Masses 1, 4 and 4 with charges 1, 1 and 1 in a 3D trap, at coupling 0.2

In the 3D continuum (ħ = 1), with no exchange symmetry imposed,
H = p₁²/2 + p₂²/8 + p₃²/8 + r₁²/2 + r₂²/2 + r₃²/2 + 0.2/r₁₂ + 0.2/r₁₃ + 0.2/r₂₃.
Bound the lowest energy E.

Final and intermediate bounds are rounded outwards (lower ones down, upper ones up), with their coefficients rounded in the safe direction. Gaps come from the printed bounds.

1. No repulsion. Dropping the positive repulsion leaves independent oscillators, so E ≥ (3/2)(1 + 1/2 + 1/2) = 3.

2. Tangents. By convexity in r², g/r ≥ 3g/(2d) − gr²/(2d³):
d = 1.6: 0.2/r₁₂ ≥ 0.1875 − 0.049r₁₂²/2
d = 1.6: 0.2/r₁₃ ≥ 0.1875 − 0.049r₁₃²/2
d = 1.3: 0.2/r₂₃ ≥ 0.23076 − 0.092r₂₃²/2
The potential is then at least 0.60576 + Σ Kᵢⱼrᵢ·rⱼ/2, with K = [0.902, 0.049, 0.049; 0.049, 0.859, 0.092; 0.049, 0.092, 0.859].

3. A sum of squares. For symmetric B and the mass matrix M, Σ ‖(∇ⱼ + (Br)ⱼ)ψ‖²/(2mⱼ) ≥ 0 says that the kinetic energy plus r·BM⁻¹Br/2 is at least (3/2)Σ Bᵢᵢ/mᵢ. B = [0.94, 0.03, 0.03; 0.03, 1.84, 0.1; 0.03, 0.1, 1.84] leaves
K − BM⁻¹B = [0.01795, 0.00625, 0.00625; 0.00625, 0.0092, −0.0009; 0.00625, −0.0009, 0.0092],
which is diagonally dominant, hence nonnegative. Dropping it, E ≥ 0.60576 + (3/2)(0.94 + 1.84/4 + 1.84/4) ≥ 3.3957.

4. A Gaussian trial state. In exp(−r·Cr/20), ⟨pᵢ²⟩ = 0.15Cᵢᵢ, and each Cartesian component has the covariance 5C⁻¹. A component of rᵢⱼ has the variance σ² = 5(C⁻¹ᵢᵢ + C⁻¹ⱼⱼ − 2C⁻¹ᵢⱼ), and ⟨1/rᵢⱼ⟩ = √(2/π)/σ. Take C = [9, 0, 0; 0, 18, 1; 0, 1, 18], whose leading minors are 9, 162, 2907, with C⁻¹ = [323, 0, 0; 0, 162, −9; 0, −9, 162]/2907.
Kinetic energy: 0.075(9 + 18/4 + 18/4) = 1.35
Trap: (15/2)(323 + 162 + 162)/2907 ≤ 1.66925
Repulsion: √(1162.8/π)·(0.2/√485 + 0.2/√485 + 0.2/√342) ≤ 0.55750
So E ≤ 1.35 + 1.66925 + 0.55750 ≤ 3.5768.

Result: 3.3957 ≤ E ≤ 3.5768. The gap is 31.4% of the trial energy's rise above step 1, 0.5768.

Second case. With no exchange symmetry imposed,
H = p₁²/2 + p₂²/8 + p₃²/8 + r₁²/2 + r₂²/2 + r₃²/2 + 0.5/r₁₂ + 0.5/r₁₃ + 0.5/r₂₃.

1. No repulsion. As in the last case.

2. Tangents. By convexity in r², g/r ≥ 3g/(2d) − gr²/(2d³):
d = 1.7: 0.5/r₁₂ ≥ 0.4411 − 0.102r₁₂²/2
d = 1.7: 0.5/r₁₃ ≥ 0.4411 − 0.102r₁₃²/2
d = 1.4: 0.5/r₂₃ ≥ 0.5357 − 0.183r₂₃²/2
The potential is then at least 1.4179 + Σ Kᵢⱼrᵢ·rⱼ/2, with K = [0.796, 0.102, 0.102; 0.102, 0.715, 0.183; 0.102, 0.183, 0.715].

3. A sum of squares. B = [0.88, 0.08, 0.08; 0.08, 1.66, 0.21; 0.08, 0.21, 1.66] leaves
K − BM⁻¹B = [0.0184, −0.0058, −0.0058; −0.0058, 0.008675, 0.0023; −0.0058, 0.0023, 0.008675],
which is diagonally dominant, hence nonnegative. Dropping it, E ≥ 1.4179 + (3/2)(0.88 + 1.66/4 + 1.66/4) ≥ 3.982.

4. A Gaussian trial state. Take C = [9, 1, 1; 1, 16, 2; 1, 2, 16], whose leading minors are 9, 143, 2240, with C⁻¹ = [252, −14, −14; −14, 143, −17; −14, −17, 143]/2240.
Kinetic energy: 0.075(9 + 16/4 + 16/4) = 1.275
Trap: (15/2)(252 + 143 + 143)/2240 ≤ 1.8014
Repulsion: √(896/π)·(0.5/√423 + 0.5/√423 + 0.5/√320) ≤ 1.2932
So E ≤ 1.275 + 1.8014 + 1.2932 ≤ 4.370.

Result: 3.982 ≤ E ≤ 4.370. The gap is 28.3% of the trial energy's rise above step 1, 1.37.

Third case. With no exchange symmetry imposed,
H = p₁²/2 + p₂²/8 + p₃²/8 + r₁²/2 + r₂²/2 + r₃²/2 + 1/r₁₂ + 1/r₁₃ + 1/r₂₃.

1. No repulsion. As in the last case.

2. Tangents. By convexity in r², g/r ≥ 3g/(2d) − gr²/(2d³):
d = 1.8: 1/r₁₂ ≥ 0.8333 − 0.172r₁₂²/2
d = 1.8: 1/r₁₃ ≥ 0.8333 − 0.172r₁₃²/2
d = 1.6: 1/r₂₃ ≥ 0.9375 − 0.245r₂₃²/2
The potential is then at least 2.6041 + Σ Kᵢⱼrᵢ·rⱼ/2, with K = [0.656, 0.172, 0.172; 0.172, 0.583, 0.245; 0.172, 0.245, 0.583].

3. A sum of squares. B = [0.8, 0.14, 0.14; 0.14, 1.46, 0.31; 0.14, 0.31, 1.46] leaves
K − BM⁻¹B = [0.0062, −0.00195, −0.00195; −0.00195, 0.006475, −0.0009; −0.00195, −0.0009, 0.006475],
which is diagonally dominant, hence nonnegative. Dropping it, E ≥ 2.6041 + (3/2)(0.8 + 1.46/4 + 1.46/4) ≥ 4.899.

4. A Gaussian trial state. Take C = [8, 2, 2; 2, 14, 4; 2, 4, 14], whose leading minors are 8, 108, 1360, with C⁻¹ = [180, −20, −20; −20, 108, −28; −20, −28, 108]/1360.
Kinetic energy: 0.075(8 + 14/4 + 14/4) = 1.125
Trap: (15/2)(180 + 108 + 108)/1360 ≤ 2.1839
Repulsion: √(544/π)·(1/√328 + 1/√328 + 1/√272) ≤ 2.2511
So E ≤ 1.125 + 2.1839 + 2.2511 = 5.56.

Result: 4.899 ≤ E ≤ 5.56. The gap is 25.8% of the trial energy's rise above step 1, 2.56.